Delsarte–Yudin bounds for 57 particles on the sphere S³ with the Riesz repulsion 1/r^(3/2)

N = 57 classical particles lie on the unit sphere in ℝ⁴, and r is the chord between two. The energy E sums 1/r^(3/2) over all 1596 pairs, and E₀ is its minimum.

Bounds are rounded outwards (lower ones down, upper ones up). Gaps come from the printed bounds, and shares of the gap are rounded so that they add up.

With t = x·y = 1 − r²/2, a pair has f(t) = 1/(2 − 2t)^(3/4). The zonal polynomials of S³ are P₁ = t, P₂ = (4t² − 1)/3, P₃ = 2t³ − t, P₄ = (16t⁴ − 12t² + 1)/5, P₅ = (16t⁵ − 16t³ + 3t)/3, P₆ = (64t⁶ − 80t⁴ + 24t² − 1)/7, … By the addition theorem, each structure factor S_k = 1 + (2/57) Σ_pairs P_k(t) is a sum of squares. For h = Σ c_k P_k,
E = 1624.5 c₀ − 28.5 h(1) + Σ_pairs (f − h) + 28.5 Σ_(k≥1) c_k S_k,
so E₀ ≥ 1624.5 c₀ − 28.5 h(1) if h ≤ f and c₁, c₂, … ≥ 0.

Where should h touch f? The uniform moments are ⟨t^j⟩ = 0, 1/4, 0, 1/8, 0, 5/64, 0, 7/128, 0, … If S₁ to S_m vanished, a particle's 56 partners would have Σ t^j = 57⟨t^j⟩ − 1 = −1, 53/4, −1, 49/8, −1, 221/64, −1, 271/128, −1, … up to j = m. Rule m, the Gauss or Radau quadrature for these sums, puts w partners at each root t of a polynomial. As f's derivatives are nonnegative, its Hermite interpolant there is an h ≤ f. Each has c_k ≥ 0, and proves E₀ ≥ 28.5 Σ w f. The last column is the rule's own 1 + Σ w P_(m+1)(t), which no real configuration can make negative. All entries are calculated from the unrounded t and w.
m | polynomial | t (w) | f(t) | lower bound | S_(m+1)
1 | 56t + 1 | −0.018 (56) | 0.5868 | 936 | −18
2 | (t + 1)(220t − 49) | −1 (11.02), 0.223 (44.98) | 0.3536, 0.7183 | 1031 | −19
3 | 208t² + 12t − 49 | −0.515 (27.37), 0.457 (28.63) | 0.4354, 0.9405 | 1107.0 | −9.4
4 | (t + 1)(294t² − 74t − 49) | −1 (3.84), −0.301 (30.44), 0.553 (21.72) | 0.3536, 0.4880, 1.088 | 1135.4 | −9.6
5 | 86t³ + 12t² − 39t − 2 | −0.723 (13.2), −0.051 (27.15), 0.634 (15.65) | 0.3955, 0.5729, 1.263 | 1155.4 | −5.1
6 | (t + 1)(592t³ − 102t² − 222t + 17) | −1 (1.69), −0.572 (17.17), 0.075 (24.14), 0.669 (13) | 0.3536, 0.4236, 0.6305, 1.362 | 1162.58 | −4.1
7 | 432t⁴ + 160t³ − 264t² − 60t + 17 | −0.835 (6.38), −0.396 (17.76), 0.172 (20.48), 0.689 (11.37) | 0.3771, 0.4629, 0.6853, 1.428 | 1165.73 | −0.47
8 | (t + 1)(1360t⁴ + 416t³ − 816t² − 156t + 51) | −1 (0.34), −0.803 (6.9), −0.374 (17.44), 0.181 (20.06), 0.690 (11.27) | 0.3536, 0.3822, 0.4685, 0.6906, 1.432 | 1165.89 | 5.2
At m = 9, 32t⁵ + 240t⁴ + 64t³ − 144t² − 30t + 9 has a root outside (−1, 1). Rule 8 has S₁₀ = 4.3, S₁₁ = −3.6, S₁₂ = 0.35, S₁₃ = 1.1, S₁₄ = 0.95.

For an explicit h of degree 5, round the nodes to −0.7, −0.7, −0.1, −0.1, 0.6, 0.6 (doubled where h is tangent). Calculated unrounded and shown to 4 decimals, f's divided differences are
order 0: 0.3994, 0.3994, 0.5536, 0.5536, 1.1822, 1.1822
order 1: 0.1762, 0.257, 0.3774, 0.898, 2.2166
order 2: 0.1347, 0.2007, 0.7436, 1.8837
order 3: 0.1101, 0.4176, 1.6287
order 4: 0.2365, 0.9316
order 5: 0.5346
h = 0.3994 + 0.1762(t + 0.7) + 0.1347(t + 0.7)² + 0.1101(t + 0.7)²(t + 0.1) + 0.2365(t + 0.7)²(t + 0.1)² + 0.5346(t + 0.7)²(t + 0.1)²(t − 0.6)
= 0.5937 + 0.4273t + 0.294t² + 0.3923t³ + 0.7712t⁴ + 0.5346t⁵
= 0.7636 + 0.7905 P₁ + 0.6543 P₂ + 0.4635 P₃ + 0.241 P₄ + 0.1002 P₅.
Here f − h = (t + 0.7)²(t + 0.1)²(t − 0.6)² f⁽⁶⁾(ξ)/720 ≥ 0, h(1) = 3.013 and E₀ ≥ 1154.

Rule 8 violates S₁₁ ≥ 0. Linear programs go further, with h ≤ f proved in interval arithmetic.
degree | k > 8 held at S_k ≈ 0 | nearest shells t (w) with w ≥ 0.01, uncertified | lower bound | next S_k ≤ −0.002 (k ≤ 26) | seconds
11 | 11 | −0.268 (12.43), 0.2 (18.73), 0.692 (11.08) | 1166.10 | S₁₂ = −1.6 | 0.07
12 | 11, 12 | −0.166 (9.06), 0.212 (17.56), 0.693 (11.01) | 1166.16 | S₁₃ = −1.8 | 0.05
13 | 11, 12, 13 | 0.013 (9.86), 0.258 (12.92), 0.695 (10.75) | 1166.38 | S₂₁ = −0.014 | 0.07
21 | 11, 12, 13, 21 | 0.01 (9.81), 0.258 (13.02), 0.695 (10.75) | 1166.38 | – | 0.09

The best of 1000 numerical descents has, numerically, 30 kinds of site, with t from −0.941 to 0.774. Its verified energy gives 1166.38 ≤ E₀ ≤ 1167.61. Random positions average 1377.3, so the correlation energy (the amount that the upper bound saves) is 209.7. Relative to the correlation energy, the gap is 110% at degree 1, 65% at 2, 29% at 3, 15% at 4, 5.8% at 5, 2.4% at 6, 0.90% at 7, 0.82% at 8, 0.72% at 11, 0.69% at 12, 0.59% at 13 and 0.59% at 21.

Of the remaining gap of 1.23, Σ (f − h) supplies 65.1% (all shares are uncertified, and from unrounded values). Here the trial's pairs are assigned to the relaxed optimum's nearest shell in t:
r | partners, relaxed | partners, trial | share of gap
0.780 | 10.8 | 11.37 | 54.2%
1.218 | 13.0 | 12.11 | 4.7%
1.407 | 9.81 | 9.65 | 0.5%
1.618 | 0.021 | 4.98 | 0.1%
1.665 | 13.4 | 8.21 | 0.1%
1.814 | 4.87 | 5.44 | 0.6%
1.935 | 4.17 | 4.25 | 4.9%
The S_k supply 34.9%, with 11.9% from those that the next table leaves out. Forbidding P_k at degree 21 adds the last column to the relative gap. A 0 means zero within the solvers' tolerance.
k | c_k | relaxed S_k | trial S_k | share of gap | loss
1 | 0.865 | 0 | 7.7×10⁻⁸ | under 0.1% | 237%
2 | 0.794 | 0 | 0.00045 | 0.8% | 96%
6 | 0.125 | 0 | 0.013 | 3.9% | 4.8%
7 | 0.0447 | 0 | 0.062 | 6.5% | 1.4%
8 | 0 | 0.67 | 1.3 | 0% | 0
9 | 0 | 4.7 | 3.9 | 0% | 0
10 | 0 | 2.0 | 1.3 | 0% | 0
11 | 0.0107 | 0 | 0.29 | 7.1% | 0.20%
13 | 0.00538 | 0 | 0.37 | 4.7% | 0.095%

No slack term can exceed the gap, so a ground state has every r ≥ 0.38 (by interval bounds on the last f − h; the trial's least is 0.673) and S₁ ≤ 1.23/(28.5c₁) ≤ 0.050, or |Σx| ≤ 1.7.